The mixture A₁₀B₃ in a one-dimensional trap, with contact forces

Ten bosons A of mass 1 and three bosons B of mass 6 move in ℝ, each with p²/2m + ½mx² (ħ = ω = 1). A pair at distance r has V = 0.5δ(r) for AA, V = −0.75δ(r) for AB and V = 0.25δ(r) for BB. E is the ground-state energy.

Bounds, including those on the pairs' levels, are rounded outwards (lower ones down, upper ones up). The gap and percentages come from the printed numbers.

The total mass is 10 + 18 = 28. Post's identity makes H − 1/2 a sum of pair terms ½wp² + ½kr² + V, with k = mm′/28 and w = (m + m′)²/(28mm′). For gδ(r) the lowest level is η√(wk), where 2Γ(¾ − η/2)/Γ(¼ − η/2) = −γ and γ = g/(w³k)^¼.
pair | number | k | w | √(wk) | γ | η | level ≥
AA | 45 | 1/28 | 1/7 | 0.07143 | 4.950 | 1.2943 | 0.0924
AB | 30 | 3/14 | 7/24 | 0.2500 | −2.77746 | −3.8256 | −0.9564
BB | 3 | 9/7 | 1/7 | 0.42857 | 1.01036 | 0.89546 | 0.3837
So E ≥ 0.5 + 45 × 0.0924 − 30 × 0.9564 + 3 × 0.3837 = −22.8829.

The internal kinetic energy of A₁₀ and B₃ can be reshared, since any normalized mix of pᵢ − P/N, pⱼ − P′/N′ and two species' relative momentum is conjugate to r, with P and P′ their total momenta. A share s from N bosons of total mass M gives like pairs w = 4s/M, and n unlike pairs √w = Σ√(s(N − 1)²/Mn) + √((M + M′)²/28MM′n). A gives 0.051 (was 5/14) to AA and 0.949 (was 9/14) to AB; B gives 0.916 (was 5/14) to AB and 0.084 (was 9/14) to BB (50 ms to optimize).
pair | w, rounded down | √(wk) | γ | η | level ≥
AA | 0.051 × 2/5 ≥ 0.020400 | 0.02699 | 21.31 | 1.4480 | 0.0390
AB | [√(0.949 × 27/100) + √(0.916 × 1/135) + √(7/1350)]² ≥ 0.43635 | 0.3058 | −2.0532 | −2.0528 | −0.6278
BB | 0.084 × 2/9 ≥ 0.018666 | 0.1549 | 4.649 | 1.2828 | 0.1987
Now E ≥ 0.5 + 45 × 0.0390 − 30 × 0.6278 + 3 × 0.1987 = −15.9829.

From above take exp(−½Σar²), with a = −0.033 for AA, 0.5 for AB and 0.83 for BB. A pair has ⟨r²⟩ = (1/2)R and ⟨δ⟩ = 1/√(πR), where R is its resistance in a network of conductances a. Modes within A have stiffness −10 × 0.033 + 3 × 0.5 = 1.17 and within B have stiffness 10 × 0.5 + 3 × 0.83 = 7.49. Energies are rounded up.
pair | R | (1/4)a(1/m + 1/m′) | (1/4)kR | ⟨V⟩ | all such pairs
AA | 2/1.17 ≈ 1.709 | −0.0165 | 0.0153 | 0.2158 | 9.6570
AB | (9/10)/1.17 + (2/3)/7.49 + 1/15.00 ≈ 0.9249 | 0.1459 | 0.0496 | −0.4399 | −7.3320
BB | 2/7.49 ≈ 0.2670 | 0.0692 | 0.0859 | 0.2730 | 1.2843
With the centre of mass, E ≤ 4.1093.

So −15.9829 ≤ E ≤ 4.1093. The gap 20.0922 is 85% of the trial state's Σ|⟨V⟩| = 23.7, and resharing closed 26% of Post's. Gaussians of the unrounded widths overshoot the reshared levels by totals of 8.7788 for AA, 10.6633 for AB and 0.5330 for BB, leaving 0.1171 for the trial state's extra kinetic energy and rounding. Attraction wins, as E is below the free 6.5.

Changing only AB gives:
V for AB | A's share to AB | Post | reshared | upper
0.75δ(r) | 0.56 | 14.584 | 14.651 | 22.600
−0.375δ(r) | 0.8 | −0.650 | 0.129 | 9.881
−1.5δ(r) | 0.995 | −109.847 | −72.421 | −15.483